Density-matrix bounds for HBOH⁺ as B–O–H2 bends, (8e, 8o)

The model geometry is linear, with these bond lengths in Å: B–O 1.22; B–H1 1.19; O–H2 0.97. From there the angle B–O–H2 is set to θ = 90°, 105°, 120°, 135°, 150°, 165° and 180°, the two arms turning rigidly. At each point H is the Coulomb Hamiltonian of 8 electrons in the 8 natural orbitals of a ¹A′ CASSCF/cc-pVDZ solution, with 3 inner orbitals (3 a′) kept full. This finite model is defined by its integrals in double precision, and its lower bounds say nothing about the continuum.

Orbitals at 165° (Cs labels; main atomic weights; outer means beyond the valence shells):
1 (a′): σ(B–O, O–H2); O 2s 67%, B 2p 18%
2 (a′): σ(B–O, O–H2); O 2p 71%, H2 1s 19%
3 (a′): in-plane π(B–O); O 2p 84%, B 2p 14%
4 (a″): π(B–O); O 2p 84%, B 2p 15%
5 (a″), 6 (a′): partly outer O p
7 (a′): σ*(O–H2); H2 1s 56%, O 2p 20%, non-valence 13%
8 (a′): σ*(B–O); B 2p 28%, B 2s 26%, O 2s 24%, non-valence 12%

E(θ) is H's lowest singlet eigenvalue, in millihartree (mEh) from −100.451 hartree. The correlation energy will mean its depth below the restricted Hartree–Fock solution of H that is reached from Φ, the closed-shell determinant of these orbitals with most weight in that state. How do the lower bounds hold up along this path, and do MP2 or coupled cluster fall below them?

Energy bounds are rounded outwards (lower ones down, upper ones up), and MP2, CCSD and CCSD(T) energies towards E. The bounds' gaps, and the percentages that follow, come from the printed numbers.

⟨H⟩ is linear in the one- and two-electron density matrices (the moments), so its minimum under conditions that every state obeys is a lower bound, here certified in interval arithmetic. The minimizing moments are called the optimum. With annihilators a, occupations n = a†a and their total N, ⟨B†B⟩ ≥ 0 for any linear combination B of monomials aa (D), a†a† (Q) or a†a (G). For aaa (T1) or a†aa (T2), the three-electron terms cancel in ⟨B†B + BB†⟩ ≥ 0. The moments are spin-invariant, and obey the sum rules ⟨X(N − 8)⟩ = ⟨XS_z⟩ = 0 for X = 1 or a†a.

Full CI gives the trial state Ψ (¹A′), which is numerically exact, so the gaps below are the lower bounds' own slack.
θ | natural occupations | weight of Φ | correlation energy | E ≤
90° | 1.99 1.98 1.97 1.97 0.03 0.03 0.02 0.01 | 0.96 | 131 | −101.250
105° | 1.99 1.98 1.98 1.97 0.03 0.02 0.02 0.01 | 0.96 | 130 | −117.390
120° | 1.99 1.98 1.98 1.97 0.03 0.02 0.02 0.01 | 0.96 | 131 | −126.412
135° | 1.99 1.98 1.97 1.97 0.03 0.03 0.02 0.01 | 0.96 | 132 | −130.950
150° | 1.99 1.98 1.97 1.97 0.03 0.03 0.02 0.01 | 0.96 | 133 | −132.955
165° | 1.99 1.98 1.97 1.97 0.03 0.03 0.02 0.02 | 0.96 | 133 | −133.747
180° | 1.99 1.98 1.97 1.97 0.03 0.03 0.02 0.02 | 0.96 | 134 | −133.957

Lower bounds, with each gap as a share of the correlation energy:
θ | DQ | DQG | DQG+T1 | DQG+T1+T2
90° | −967 (661%) | −111.43 (7.8%) | −105.22 (3.0%) | −101.635 (0.29%)
105° | −984 (667%) | −127.78 (8.0%) | −121.27 (3.0%) | −117.770 (0.29%)
120° | −996 (664%) | −136.93 (8.0%) | −130.23 (2.9%) | −126.796 (0.29%)
135° | −1005 (662%) | −141.55 (8.0%) | −134.74 (2.9%) | −131.343 (0.30%)
150° | −1011 (660%) | −143.61 (8.0%) | −136.75 (2.9%) | −133.358 (0.30%)
165° | −1014 (662%) | −144.43 (8.0%) | −137.57 (2.9%) | −134.157 (0.31%)
180° | −1015 (657%) | −144.65 (8.0%) | −137.79 (2.9%) | −134.371 (0.31%)
mean seconds | 0.1 | 0.3 | 0.6 | 4.6

Next is the DQG optimum, uncertified. An eigenvalue is the least value of a condition's mean square over B with coefficients of norm 1 (– if above −10⁻⁵).
θ | DQG gap | largest difference from Ψ's occupations | T1 eigenvalue | T2 eigenvalue | gap closed by T1
90° | 10.18 | 0.0032 | −0.0048 | −0.0062 | 61%
105° | 10.39 | 0.0033 | −0.0049 | −0.0061 | 63%
120° | 10.518 | 0.0034 | −0.0050 | −0.0066 | 64%
135° | 10.60 | 0.0036 | −0.0050 | −0.0070 | 64%
150° | 10.655 | 0.0037 | −0.0050 | −0.0074 | 64%
165° | 10.683 | 0.0039 | −0.0050 | −0.0076 | 64%
180° | 10.693 | 0.0039 | −0.0050 | −0.0077 | 64%

At 90°, Ψ has the leading weights |22220000⟩ 0.959, |22111100⟩ 0.0061, |22202000⟩ 0.0058 (digits are occupations of that point's natural orbitals, in order). The DQG optimum violates T1, for example on orbitals 2 [σ(B–O)], 7 [partly outer O p] and 8 [σ*(B–O, O–H2)]. Take B₁ = a₈↓a₈↑a₇↑ and B₂ = a₇↑a₂↓a₂↑ (braces are anticommutators).
rounded mean of | Ψ | DQG
{B₁†, B₁} = n₇↑n₈↑n₈↓ + (1−n₇↑)(1−n₈↑)(1−n₈↓) = 1 − n₇↑ − n₈↑ − n₈↓ + n₇↑n₈↑ + n₇↑n₈↓ + n₈↑n₈↓ | 0.9814 | 0.9837
{B₂†, B₂} = n₂↑n₂↓n₇↑ + (1−n₂↑)(1−n₂↓)(1−n₇↑) | 0.0009 | 0.0001
{B₁†, B₂} = [n₇↑ + (1−n₇↑)]a†₈↑a†₈↓a₂↓a₂↑ = a†₈↑a†₈↓a₂↓a₂↑ | −0.0159 | −0.0302
In the last column the cross term's size exceeds the Cauchy–Schwarz limit √(0.9837×0.0001) = 0.0099. For B = B₁ + 21B₂, ⟨B†B + BB†⟩ = 0.9837 + 441×0.0001 − 42×0.0302 = −0.2406, against 0.7105 in Ψ. Alone, this 2×2 block gives E ≥ −111.41, closing 0.2% of the gap.

At 165°, Ψ has the leading weights |22220000⟩ 0.957, |22111100⟩ 0.0077, |22202000⟩ 0.0051. The DQG optimum violates T1, for example on orbitals 1, 2 [σ(B–O, O–H2)], 4 [π(B–O)], 5 [partly outer O p] and 8 [σ*(B–O)]. Take B₁ = a₅↑a₂↑a₁↑ and B₂ = a₈↑a₄↑a₂↑.
rounded mean of | Ψ | DQG
{B₁†, B₁} = n₁↑n₂↑n₅↑ + (1−n₁↑)(1−n₂↑)(1−n₅↑) = 1 − n₁↑ − n₂↑ − n₅↑ + n₁↑n₂↑ + n₁↑n₅↑ + n₂↑n₅↑ | 0.0122 | 0.0134
{B₂†, B₂} = n₂↑n₄↑n₈↑ + (1−n₂↑)(1−n₄↑)(1−n₈↑) | 0.0058 | 0.0035
{B₁†, B₂} = −[n₂↑ + (1−n₂↑)]a†₁↑a†₅↑a₈↑a₄↑ = −a†₁↑a†₅↑a₈↑a₄↑ | −0.0073 | −0.0079
In the last column the cross term's size exceeds the Cauchy–Schwarz limit √(0.0134×0.0035) = 0.0068. For B = B₁ + 2B₂, ⟨B†B + BB†⟩ = 0.0134 + 4×0.0035 − 4×0.0079 = −0.0042, against 0.0062 in Ψ. Alone, this 2×2 block gives E ≥ −144.39, closing 0.4% of the gap.

That optimum also violates T2, for example on orbitals 1 [σ(B–O, O–H2)], 3 [in-plane π(B–O)], 4 [π(B–O)], 5, 6 [partly outer O p] and 8 [σ*(B–O)]. Take B₁ = a†₆↓a₄↑a₁↑, B₂ = a†₃↓a₈↑a₄↑ and B₃ = a†₃↓a₅↑a₁↑.
rounded mean of | Ψ | DQG
{B₁†, B₁} = n₁↑n₄↑(1−n₆↓) + (1−n₁↑)(1−n₄↑)n₆↓ = n₆↓ + n₁↑n₄↑ − n₁↑n₆↓ − n₄↑n₆↓ | 0.9705 | 0.9709
{B₂†, B₂} = (1−n₃↓)n₄↑n₈↑ + n₃↓(1−n₄↑)(1−n₈↑) | 0.0117 | 0.0118
{B₃†, B₃} = n₁↑(1−n₃↓)n₅↑ + (1−n₁↑)n₃↓(1−n₅↑) | 0.0068 | 0.0049
{B₁†, B₂} = −[n₄↑ + (1−n₄↑)]a†₁↑a†₃↓a₈↑a₆↓ = −a†₁↑a†₃↓a₈↑a₆↓ | −0.0354 | −0.0436
{B₁†, B₃} = [n₁↑ + (1−n₁↑)]a†₃↓a†₄↑a₆↓a₅↑ = a†₃↓a†₄↑a₆↓a₅↑ | −0.0506 | −0.0533
{B₂†, B₃} = [(1−n₃↓) + n₃↓]a†₄↑a†₈↑a₅↑a₁↑ = a†₄↑a†₈↑a₅↑a₁↑ | 0.0073 | 0.0079
For B = B₁ − 10B₂ + 20B₃, the last column gives ⟨B†B + BB†⟩ = 0.9709 + 100×0.0118 + 400×0.0049 + 20×0.0436 − 40×0.0533 − 400×0.0079 = −0.3091, against 0.6245 in Ψ. Alone, this 3×3 block gives E ≥ −144.41, closing 0.2% of the gap.

At 180°, where the DQG gap is largest in mEh, Ψ has the leading weights |22220000⟩ 0.957, |22111100⟩ 0.0078, |22022000⟩ 0.0051. The DQG optimum violates T1, for example on orbitals 1, 2 [σ(B–O, O–H2)], 3 [π(B–O)], 5 [partly outer O p] and 8 [σ*(B–O)]. Take B₁ = a₅↑a₂↑a₁↑ and B₂ = a₈↑a₃↑a₂↑.
rounded mean of | Ψ | DQG
{B₁†, B₁} = n₁↑n₂↑n₅↑ + (1−n₁↑)(1−n₂↑)(1−n₅↑) = 1 − n₁↑ − n₂↑ − n₅↑ + n₁↑n₂↑ + n₁↑n₅↑ + n₂↑n₅↑ | 0.0122 | 0.0134
{B₂†, B₂} = n₂↑n₃↑n₈↑ + (1−n₂↑)(1−n₃↑)(1−n₈↑) | 0.0058 | 0.0036
{B₁†, B₂} = −[n₂↑ + (1−n₂↑)]a†₁↑a†₅↑a₈↑a₃↑ = −a†₁↑a†₅↑a₈↑a₃↑ | 0.0073 | 0.0079
In the last column the cross term's size exceeds the Cauchy–Schwarz limit √(0.0134×0.0036) = 0.0069. For B = B₁ − 2B₂, ⟨B†B + BB†⟩ = 0.0134 + 4×0.0036 − 4×0.0079 = −0.0038, against 0.0062 in Ψ. Alone, this 2×2 block gives E ≥ −144.62, closing 0.3% of the gap.

That optimum also violates T2, for example on orbitals 2 [σ(B–O, O–H2)], 5 [partly outer O p] and 7 [σ*(O–H2)]. For B = a†₅↓a₇↑a₂↑, {B†, B} = n₂↑(1−n₅↓)n₇↑ + (1−n₂↑)n₅↓(1−n₇↑) = n₅↓ − n₂↑n₅↓ + n₂↑n₇↑ − n₅↓n₇↑ has the mean 0.0010 in Ψ, but −0.0004 in that optimum. Alone, this inequality gains next to nothing.

MP2, CCSD (iterated from the CISD amplitudes) and CCSD(T) are floating-point values for the same H, on the restricted Hartree–Fock solution that Φ relaxes to.
θ | HOMO–LUMO gap (hartree) | MP2 | CCSD | CCSD(T)
90° | 1.27 | −100.54 | −100.30 | −100.56
105° | 1.28 | −116.28 | −116.46 | −116.73
120° | 1.29 | −125.03 | −125.47 | −125.75
135° | 1.30 | −129.44 | −129.98 | −130.28
150° | 1.31 | −131.39 | −131.96 | −132.27
165° | 1.31 | −132.16 | −132.74 | −133.05
180° | 1.31 | −132.36 | −132.95 | −133.26
All the values shown lie above the upper bounds, and so above E.

One point's lower bound and another's upper bound enclose E(90°) − E(180°), which the trial energies put at 32.707.
conditions | at least | at most | width over that
DQG | −111.43 − (−133.957) = 22.527 | −101.250 − (−144.65) = 43.4 | 64%
DQG+T1 | −105.22 − (−133.957) = 28.737 | −101.250 − (−137.79) = 36.54 | 24%
DQG+T1+T2 | −101.635 − (−133.957) = 32.322 | −101.250 − (−134.371) = 33.121 | 2.4%
Even the last rung cannot show that 180° is lower than 165°.